Which excitation classes a density-matrix bound needs: boroxine (B₃H₃O₃) with B1–H1 at 1.4 Å, (10e, 9o)

The model geometry is planar D3h, with these bond lengths in Å: B1–O1, B1–O3, B2–O1, B2–O2, B3–O2, B3–O3 1.36; B1–H1, B2–H2, B3–H3 1.17. Angle: O3–B1–O1 120°. From there B1–H1 is set to 1.4 Å, the pieces moving rigidly. H is the Coulomb Hamiltonian of 10 electrons in the 9 natural orbitals of a ¹A₁ CASSCF/6-31G solution, with 16 inner orbitals (9 a₁, 7 b₂) kept full. This finite model is defined by its integrals in double precision, and its lower bounds say nothing about the continuum.

Orbitals (C2v labels; main atomic weights; outer means beyond the valence shells):
1 (a₁): σ(B1–O1, B1–O3); O1/O3 2p 61%, O1/O3 2s 19%
2 (b₁): π(B–O); O1/O3 2p 44%, O2 2p 27%
3 (a₂): π(B2–O1, B3–O3); O1/O3 2p 89%, B2/B3 2p 11%
4 (b₁): π(B–O); O2 2p 56%, O1/O3 2p 33%
5 (a₁): σ(B1–H1); H1 1s 50%, B1 2p 31%
6 (a₁): σ*(B1–H1); H1 1s 48%, B1 2s 28%
7 (b₁): π*(B–O); B2/B3 2p 38%, B1 2p 24%, non-valence 14%
8 (b₁): partly outer
9 (a₂): partly outer O1/O3 p

The determinant Φ with occupations |222220000⟩ lies at −300.5215 hartree. E is H's lowest singlet eigenvalue, in millihartree (mEh) from there, and −E will be called the correlation energy. If operators are sorted by whether each index is filled or empty in Φ, which classes tighten the lower bound?

Energy bounds are rounded outwards (lower ones down, upper ones up). The gaps and percentages that follow come from the printed numbers.

⟨H⟩ is linear in the one- and two-electron density matrices (the moments), so its minimum under conditions that every state obeys is a lower bound, here certified in interval arithmetic. The minimizing moments are called the optimum. With annihilators a, occupations n = a†a and their total N, ⟨B†B⟩ ≥ 0 for any linear combination B of monomials aa (D), a†a† (Q) or a†a (G). For aaa (T1) or a†aa (T2), the three-electron terms cancel in ⟨B†B + BB†⟩ ≥ 0. The moments are spin-invariant, and obey the sum rules ⟨X(N − 10)⟩ = ⟨XS_z⟩ = 0 for X = 1 or a†a.

Full CI (1,408 ¹A₁ functions) gives a state Ψ with the leading weights |222220000⟩ 0.957, |222202000⟩ 0.015, |212120110⟩ 0.0041, |211220101⟩ 0.0038, |221120101⟩ 0.0029, |220220200⟩ 0.0025 and occupations 1.999, 1.985, 1.979, 1.979, 1.969, 0.031, 0.026, 0.016, 0.015. Ψ proves E ≤ −66.2651 and is numerically exact, so a lower bound's gap to that is its own slack. DQG gives E ≥ −70.82 in 0.2 s, a gap of 4.5549 mEh, or 6.9% of the correlation energy.

Write o for an annihilator on the filled orbitals 1, 2, 3, 4 and 5, and v for one on the empty 6, 7, 8 and 9. The column Φ has ⟨B†B⟩, or ⟨B†B + BB†⟩, in Φ for a monomial B on distinct spin orbitals. Moments are uncertified. Barring one class of monomials from the B of DQG gives:
class | monomials | Φ | E ≥ without it | factor on the gap
oo (D) | C(10,2) = 45 | 1 | −71.60 | ×1.17
ov (D) | 10×8 = 80 | 0 | −71.32 | ×1.11
vv (D) | C(8,2) = 28 | 0 | −71.67 | ×1.19
o†o† (Q) | C(10,2) = 45 | 0 | −72.33 | ×1.33
o†v† (Q) | 10×8 = 80 | 0 | −71.61 | ×1.17
v†v† (Q) | C(8,2) = 28 | 1 | −72.10 | ×1.28
o†o (G) | 10×10 = 100 | 0 | −87.9 | ×4.75
o†v (G) | 10×8 = 80 | 0 | −103.7 | ×8.22
v†o (G) | 8×10 = 80 | 1 | −98.5 | ×7.08
v†v (G) | 8×8 = 64 | 0 | −89.5 | ×5.10

Without vv, the optimum violates D, for example on orbitals 5 [σ(B1–H1)], 6 [σ*(B1–H1)] and 7 [π*(B–O)]. Take B₁ = a₅↓a₅↑, B₂ = a₆↓a₆↑ and B₃ = a₇↓a₇↑.
rounded mean of | Ψ | optimum
B₁†B₁ = n₅↑n₅↓ | 0.9844 | 0.9835
B₂†B₂ = n₆↑n₆↓ | 0.0153 | 0.0160
B₃†B₃ = n₇↑n₇↓ | 0.0060 | 0.0065
B₁†B₂ = a†₅↑a†₅↓a₆↓a₆↑ | −0.1223 | −0.1237
B₁†B₃ = a†₅↑a†₅↓a₇↓a₇↑ | −0.0025 | −0.0121
B₂†B₃ = a†₆↑a†₆↓a₇↓a₇↑ | 0.0004 | −0.0038
For B = B₁ + 6B₂ + 4B₃, the last column gives ⟨B†B⟩ = 0.9835 + 36×0.0160 + 16×0.0065 − 12×0.1237 − 8×0.0121 − 48×0.0038 = −0.1001, against 0.1628 in Ψ.

Without o†o†, the optimum violates Q, for example on orbitals 4 [π(B–O)], 5 [σ(B1–H1)] and 6 [σ*(B1–H1)]. Take B₁ = a†₆↑a†₆↓, B₂ = a†₅↑a†₅↓ and B₃ = a†₄↑a†₄↓.
rounded mean of | Ψ | optimum
B₁†B₁ = (1−n₆↑)(1−n₆↓) = 1 − n₆↑ − n₆↓ + n₆↑n₆↓ | 0.9838 | 0.9837
B₂†B₂ = (1−n₅↑)(1−n₅↓) = 1 − n₅↑ − n₅↓ + n₅↑n₅↓ | 0.0152 | 0.0158
B₃†B₃ = (1−n₄↑)(1−n₄↓) = 1 − n₄↑ − n₄↓ + n₄↑n₄↓ | 0.0056 | 0.0045
B₁†B₂ = a₆↓a₆↑a†₅↑a†₅↓ = a†₅↑a†₅↓a₆↓a₆↑ | −0.1223 | −0.1227
B₁†B₃ = a₆↓a₆↑a†₄↑a†₄↓ = a†₄↑a†₄↓a₆↓a₆↑ | −0.0012 | −0.0078
B₂†B₃ = a₅↓a₅↑a†₄↑a†₄↓ = a†₄↑a†₄↓a₅↓a₅↑ | 0.0003 | −0.0051
For B = B₁ + 6B₂ + 4B₃, the last column gives ⟨B†B⟩ = 0.9837 + 36×0.0158 + 16×0.0045 − 12×0.1227 − 8×0.0078 − 48×0.0051 = −0.1551, against 0.1578 in Ψ.

Without o†v, the optimum violates G, for example on orbitals 3 [π(B2–O1, B3–O3)], 4 [π(B–O)], 8 [partly outer] and 9 [partly outer O1/O3 p]. Take B₁ = a†₈↑a₃↑, B₂ = a†₄↑a₉↑ and B₃ = a†₄↓a₉↓.
rounded mean of | Ψ | optimum
B₁†B₁ = n₃↑(1−n₈↑) = n₃↑ − n₃↑n₈↑ | 0.983 | 0.983
B₂†B₂ = (1−n₄↑)n₉↑ = n₉↑ − n₄↑n₉↑ | 0.002 | 0.012
B₃†B₃ = (1−n₄↓)n₉↓ = n₉↓ − n₄↓n₉↓ | 0.002 | 0.012
B₁†B₂ = a†₃↑a₈↑a†₄↑a₉↑ = a†₃↑a†₄↑a₉↑a₈↑ | 0.005 | 0.113
B₁†B₃ = a†₃↑a₈↑a†₄↓a₉↓ = a†₃↑a†₄↓a₉↓a₈↑ | 0.017 | 0.103
B₂†B₃ = a†₉↑a₄↑a†₄↓a₉↓ = −a†₄↓a†₉↑a₉↓a₄↑ | 0.000 | −0.001
For B = B₁ − 4B₂ − 4B₃, the last column gives ⟨B†B⟩ = 0.983 + 16×0.012 + 16×0.012 − 8×0.113 − 8×0.103 − 32×0.001 = −0.393, against 0.871 in Ψ.

Now add one three-index class to DQG. An eigenvalue is the least value of a condition's mean square over B with coefficients of norm 1, here at the DQG optimum (– if above −10⁻⁵).
class | monomials | Φ | eigenvalue | E ≥ | gap closed
ooo (T1) | C(10,3) = 120 | 1 | – | −70.82 | 0%
oov (T1) | C(10,2)×8 = 360 | 0 | −0.0027 | −69.41 | 31%
ovv (T1) | 10×C(8,2) = 280 | 0 | −0.0020 | −69.48 | 29%
vvv (T1) | C(8,3) = 56 | 1 | – | −70.82 | 0%
o†oo (T2) | 10×C(10,2) = 450 | 0 | −0.00083 | −70.69 | 2.9%
o†ov (T2) | 10×10×8 = 800 | 0 | −0.0021 | −69.23 | 35%
o†vv (T2) | 10×C(8,2) = 280 | 1 | – | −70.82 | 0%
v†oo (T2) | 8×C(10,2) = 360 | 1 | – | −70.82 | 0%
v†ov (T2) | 8×10×8 = 640 | 0 | −0.0026 | −69.39 | 31%
v†vv (T2) | 8×C(8,2) = 224 | 0 | −0.0019 | −70.57 | 5.5%

Within o†ov, the DQG optimum violates T2, for example on orbitals 3 [π(B2–O1, B3–O3)], 5 [σ(B1–H1)] and 6 [σ*(B1–H1)]. For B = a†₃↑a₆↑a₅↑ (braces are anticommutators), {B†, B} = (1−n₃↑)n₅↑n₆↑ + n₃↑(1−n₅↑)(1−n₆↑) = n₃↑ − n₃↑n₅↑ − n₃↑n₆↑ + n₅↑n₆↑ has the mean 0.0001 in Ψ, but −0.0004 in that optimum. Alone, this inequality gives E ≥ −70.80, closing 0.4% of the gap.

Two classes in the same B also bring their cross terms. The best six of the 21 pairs within T1 or T2:
pair | their separate shares | E ≥ | gap closed
o†ov with v†oo | 35% and 0% | −67.815 | 66%
ooo with ovv | 0% and 29% | −68.092 | 60%
o†vv with v†ov | 0% and 31% | −68.146 | 59%
o†ov with v†vv | 35% and 5.5% | −68.42 | 53%
o†oo with v†ov | 2.9% and 31% | −68.45 | 52%
oov with vvv | 31% and 0% | −68.56 | 50%

Across o†ov and v†oo, the DQG optimum violates T2, for example on orbitals 3 [π(B2–O1, B3–O3)], 5 [σ(B1–H1)] and 6 [σ*(B1–H1)]. Take B₁ = a†₆↓a₅↑a₃↑, B₂ = a†₅↓a₆↑a₃↑ and B₃ = a†₃↓a₆↑a₅↑.
rounded mean of | Ψ | DQG
{B₁†, B₁} = n₃↑n₅↑(1−n₆↓) + (1−n₃↑)(1−n₅↑)n₆↓ = n₆↓ + n₃↑n₅↑ − n₃↑n₆↓ − n₅↑n₆↓ | 0.9742 | 0.9812
{B₂†, B₂} = n₃↑(1−n₅↓)n₆↑ + (1−n₃↑)n₅↓(1−n₆↑) | 0.0252 | 0.0188
{B₃†, B₃} = (1−n₃↓)n₅↑n₆↑ + n₃↓(1−n₅↑)(1−n₆↑) | 0.0001 | 0.0000
{B₁†, B₂} = −[n₃↑ + (1−n₃↑)]a†₅↑a†₅↓a₆↓a₆↑ = −a†₅↑a†₅↓a₆↓a₆↑ | 0.1223 | 0.1227
{B₁†, B₃} = [n₅↑ + (1−n₅↑)]a†₃↑a†₃↓a₆↓a₆↑ = a†₃↑a†₃↓a₆↓a₆↑ | 0.0001 | 0.0126
{B₂†, B₃} = −[n₆↑ + (1−n₆↑)]a†₃↑a†₃↓a₅↓a₅↑ = −a†₃↑a†₃↓a₅↓a₅↑ | −0.0003 | 0.0004
For B = B₁ − 5B₂ − 15B₃, the last column gives ⟨B†B + BB†⟩ = 0.9812 + 25×0.0188 + 225×0.0000 − 10×0.1227 − 30×0.0126 + 150×0.0004 = −0.0938, against 0.3557 in Ψ. Alone, this 3×3 block gains next to nothing.

Across ooo and ovv, the DQG optimum violates T1, for example on orbitals 3 [π(B2–O1, B3–O3)], 4 [π(B–O)], 7 [π*(B–O)] and 9 [partly outer O1/O3 p]. Take B₁ = a₄↓a₄↑a₃↑, B₂ = a₇↓a₇↑a₃↑ and B₃ = a₉↓a₉↑a₃↑.
rounded mean of | Ψ | DQG
{B₁†, B₁} = n₃↑n₄↑n₄↓ + (1−n₃↑)(1−n₄↑)(1−n₄↓) = 1 − n₃↑ − n₄↑ − n₄↓ + n₃↑n₄↑ + n₃↑n₄↓ + n₄↑n₄↓ | 0.97663 | 0.98042
{B₂†, B₂} = n₃↑n₇↑n₇↓ + (1−n₃↑)(1−n₇↑)(1−n₇↓) | 0.00639 | 0.00526
{B₃†, B₃} = n₃↑n₉↑n₉↓ + (1−n₃↑)(1−n₉↑)(1−n₉↓) | 0.00501 | 0.00451
{B₁†, B₂} = [n₃↑ + (1−n₃↑)]a†₄↑a†₄↓a₇↓a₇↑ = a†₄↑a†₄↓a₇↓a₇↑ | −0.04578 | −0.05002
{B₁†, B₃} = [n₃↑ + (1−n₃↑)]a†₄↑a†₄↓a₉↓a₉↑ = a†₄↑a†₄↓a₉↓a₉↑ | −0.01546 | −0.00604
{B₂†, B₃} = [n₃↑ + (1−n₃↑)]a†₇↑a†₇↓a₉↓a₉↑ = a†₇↑a†₇↓a₉↓a₉↑ | 0.00373 | 0.00424
For B = B₁ + 16B₂ − 13B₃, the last column gives ⟨B†B + BB†⟩ = 0.98042 + 256×0.00526 + 169×0.00451 − 32×0.05002 + 26×0.00604 − 416×0.00424 = −0.11827, against 0.84448 in Ψ. Alone, this 3×3 block gains next to nothing.

From the best pair, classes are added according to the eigenvalue that they expose at the last optimum.
added | eigenvalue | spin-adapted operators | E ≥ | gap over −E | DQG gap closed | seconds
o†ov, v†oo | −0.0042 | 440 | −67.815 | 2.3% | 66% | 0.5
v†vv | −0.0022 | 528 | −66.899 | 0.96% | 86% | 0.7
v†ov | −0.00060 | 768 | −66.550 | 0.43% | 94% | 1.5
o†oo | −0.00014 | 943 | −66.3766 | 0.17% | 98% | 2.7
o†vv | −0.00002 | 1053 | −66.3010 | 0.054% | 99.2% | 3.3
ooo, oov, ovv, vvv | not calculated | 1377 | −66.3009 | 0.054% | 99.2% | 3.6

With 32% of the operators, o†ov and v†oo bring 66% of what all of T1 and T2 bring.